Two electrons in a hard sphere of radius 2

In atomic units two electrons have H = −½∇₁² − ½∇₂² + 1/r₁₂, in the continuum ball r < 2, with ψ = 0 at its wall. Enclose E, the lowest ³S level.

Bounds are rounded outwards (lower ones, floors and orbital energies down, and upper ones and Ritz values up). Gaps and differences come from the printed numbers.

Inside the ball 1/r₁₂ ≥ 0.25, which leaves independent electrons. Their orbitals, bounded by local energies and named as in hydrogen, put floors under the first levels. The last column is an estimate from above, from the largest basis below.
level | orbitals | their energies | floor | Ritz value
1 | 1s 2s | 1.233, 4.934 | 6.417 | 6.904
2 | 2p 3p | 2.523, 7.459 | 10.232 | 10.761
3 | 1s 3s | 1.233, 11.103 | 12.586 | 13.154
4 | 3d 4d | 4.152, 10.339 | 14.741 | 15.258
Given a floor ρ under level 2, Temple's inequality is E ≥ ⟨H⟩ − variance/(ρ − ⟨H⟩) for ⟨H⟩ < ρ. Lehmann's method optimizes it, and can use any later floor that exceeds the previous level's Ritz value, as at levels 2, 3 and 4.

Let x₁, x₂ and x₁₂ be the distances in units of the radius. Trial functions are (1 − x₁)(1 − x₂) times a polynomial Q in them.
Q = x₁ − x₂ has, in the unit ball, ⟨−½∇₁²⟩ = 13 and ⟨1/x₁₂⟩ = 49/33. In H these count 0.5 and 0.5 times, for both electrons. So ⟨H⟩ ≈ 6.5000 + 0.7424, and E ≤ 7.243. With variance 12.15, Temple subtracts 12.15/2.990: E ≥ 3.17, which is weaker than level 1's floor.
Q = −5(x₁ − x₂) + 29(x₁² − x₂²) + 5(x₁x₁₂ − x₂x₁₂) − 23(x₁³ − x₂³) + 11(x₁²x₂ − x₁x₂²) − (x₁²x₁₂ − x₂²x₁₂) − (x₁x₁₂² − x₂x₁₂²) has ⟨−½∇₁²⟩ ≈ 12.3682 and ⟨1/x₁₂⟩ ≈ 1.44946. So ⟨H⟩ ≈ 6.1841 + 0.7247, and E ≤ 6.909. With variance 0.2886, Temple subtracts 0.2886/3.323: E ≥ 6.821.

All Q up to a given degree, with gaps relative to ⟨1/r₁₂⟩ ≈ 0.721:
degree | functions | level whose floor is used | Lehmann lower | Ritz upper | relative gap | seconds, given the integrals
1 | 1 | 2 | 3.1 | 7.25 | 5.8 | 0.006
2 | 3 | 2 | 4.2 | 7.24 | 4.2 | 0.008
3 | 7 | 2 | 6.858 | 6.9084 | 0.070 | 0.01
4 | 13 | 4 | 6.889 | 6.9079 | 0.026 | 0.01
5 | 22 | 4 | 6.90374 | 6.903947 | 2.9e-4 | 0.01
7 | 50 | 4 | 6.90392297 | 6.903923841 | 1.2e-6 | 0.02
9 | 95 | 4 | 6.9039237738 | 6.9039237807 | 9.6e-9 | 0.02
11 | 161 | 3 | 6.90392377957 | 6.90392378035 | 1.1e-9 | 0.04
The first of these printed bounds to beat the floor 6.417 is at degree 3.

At degree 5, keeping only some powers of x₁₂, with the best Ritz value standing for E:
powers | functions | Lehmann | Ritz | E − Lehmann | Ritz − E
0 only | 9 | 6.894 | 6.916 | 0.0099 | 0.012
0, 2, 4 | 14 | 6.9020 | 6.90480 | 0.0019 | 8.8e-4
0, 1 | 15 | 6.90368 | 6.903993 | 2.4e-4 | 6.9e-5

The best function's kinetic energy is 6.183 (uncertified). As the radius varies:
radius | lower | upper
1.2 | 18.36994 | 18.36995
1.6 | 10.56109 | 10.56110
2 | 6.90392 | 6.90393
2.4 | 4.89422 | 4.89423